Exact dimer ground states of a spin-(½, ½, 3/2, 3/2) chain with two dimers per cell

Each cell n ∈ ℤ has spins aₙ, bₙ, cₙ and dₙ of lengths ½, ½, 3/2 and 3/2 (ħ = 1), in that order. With Tₙ = aₙ + bₙ and Uₙ = cₙ + dₙ,

H = D + λV, D = Σₙ [0.5 Tₙ² + Uₙ²], V = Σₙ [dₙ·Tₙ₊₁ + cₙ·Tₙ + bₙ₊₁·Uₙ].

Singlets on these dimers have energy 0. Bracket the range −λ₋ ≤ λ ≤ λ₊ in which no state is lower.

Bounds are rounded outwards (lower ones down, upper ones up), but values after ≈ are rounded to the nearest. Percentages come from the printed bounds.

If C is a spin, or a sum of spins, outside a dimer of total spin T, and has length at most ℓ, then −r T²/2 ≤ C·T ≤ ℓ T²/2, with r = 1 for ℓ = ½ and ℓ + 1 otherwise, the triplet being the worst case. H ≥ 0 as long as each dimer's term in D pays for its terms in λV.

For λ > 0, the terms of V, grouped by dimer, obey (dₙ₋₁ + cₙ)·Tₙ ≥ −4 Tₙ²/2 and bₙ₊₁·Uₙ ≥ −Uₙ²/2, so λ₊ ≥ 1/4. H is also the sum of the translates of

0.5 T₂² + U₁² + λ[d₁·T₂ + c₂·T₂ + b₂·U₁],

which on c₁…c₂ first turns negative at |λ| = 0.3449 for total spin ½, 0.5390 for 3/2, 1.1133 for 5/2 and 2.1369 for 7/2 (and no sooner for any other), so λ₊ ≥ 0.344.

Any state with ⟨λV⟩ < 0 wins once |λ| > ⟨D⟩/|⟨V⟩|. Trial states that gained little or nothing are left out. As a product state that repeats every two cells, couple c₁ + b₂ (spin 2) with d₁ to total spin ½, pointing down, so that ⟨c₁·d₁⟩ = −27/8, ⟨d₁·b₂⟩ = −9/8, ⟨cᶻ₁⟩ = −3/4, ⟨bᶻ₂⟩ = −1/4 and ⟨dᶻ₁⟩ = 1/2; likewise c₂ + b₃ with d₂, pointing up; point a₁ up and a₂ down. Per cell this has ⟨D⟩ = 13/8 and ⟨V⟩ = −37/16, so λ₊ ≤ 26/37 ≈ 0.7027. The best state of a finite run, with singlets elsewhere, gives λ₊ ≤ 0.6331 on c₁…d₂ (total spin 1) and 0.6006 on c₁…b₃ (0). Matrix-product states of bond dimension χ give λ₊ ≤ 1.9335/3.5893 ≤ 0.5387 (χ = 4), 1.7084/3.3695 ≤ 0.5071 (χ = 8) and 1.6597/3.2867 ≤ 0.505 (χ = 16). Sharing each term among its copies in a cluster, equally or optimally, gives these lower bounds on λ₊:

best cluster tried of each length | equal shares | optimized | short of 0.505 by | time
c₁…c₂ | 0.344 | 0.344 | 32% | 0.03 s
c₁…d₂ | 0.470 | 0.474 | 6.1% | 0.08 s
d₁…b₃ | 0.309 | 0.477 | 5.5% | 0.08 s
c₁…b₃ | 0.415 | 0.477 | 5.5% | 1 s
b₁…b₃ | 0.415 | 0.477 | 5.5% | 5 s

So 0.477 ≤ λ₊ ≤ 0.505. The lower bound comes from the row d₁…b₃, and the upper from the state with χ = 16, by separate certificates that are not printed.

For λ < 0, the terms of −V, grouped by dimer, obey −(dₙ₋₁ + cₙ)·Tₙ ≥ −3 Tₙ²/2 and −bₙ₊₁·Uₙ ≥ −(1/2) Uₙ²/2, so λ₋ ≥ 1/3. H is also the sum of the translates of

0.5 T₂² + U₁² + λ[d₁·T₂ + c₂·T₂ + b₂·U₁],

which on c₁…c₂ first turns negative at |λ| = 1.6357 for total spin 3/2, 0.5143 for 5/2, 1.0777 for 7/2 and 1.9159 for 9/2 (and no sooner for any other), so λ₋ ≥ 0.514.

As a product state that repeats every two cells, couple d₁ + a₂ (spin 2) with c₁ to total spin ½, pointing down, so that ⟨c₁·d₁⟩ = −27/8, ⟨c₁·a₂⟩ = −9/8, ⟨dᶻ₁⟩ = −3/4, ⟨aᶻ₂⟩ = −1/4 and ⟨cᶻ₁⟩ = 1/2; likewise d₂ + a₃ with c₂, pointing up; point b₁ up and b₂ down. Per cell this has ⟨D⟩ = 13/8 and ⟨V⟩ = 13/8, so λ₋ ≤ 1. Finite runs give λ₋ ≤ 0.7783 on c₁…d₂ (total spin 1) and 0.7642 on c₁…b₃ (1). Matrix-product states give λ₋ ≤ 1.6428/2.3778 ≤ 0.6909 (χ = 4), 1.4757/2.2308 ≤ 0.6616 (χ = 8), 1.4415/2.1888 ≤ 0.6586 (χ = 16) and 1.4381/2.1903 ≤ 0.6566 (χ = 32). Clusters give these lower bounds on λ₋:

best cluster tried of each length | equal shares | optimized | short of 0.6566 by | time
c₁…c₂ | 0.514 | 0.514 | 22% | 0.05 s
c₁…d₂ | 0.612 | 0.612 | 6.8% | 0.1 s
d₁…b₃ | 0.423 | 0.621 | 5.4% | 0.1 s
c₁…b₃ | 0.495 | 0.621 | 5.4% | 1 s
b₁…b₃ | 0.495 | 0.621 | 5.4% | 5 s

So 0.621 ≤ λ₋ ≤ 0.6566. The lower bound comes from the row d₁…b₃, and the upper from the state with χ = 32, by separate certificates that are not printed.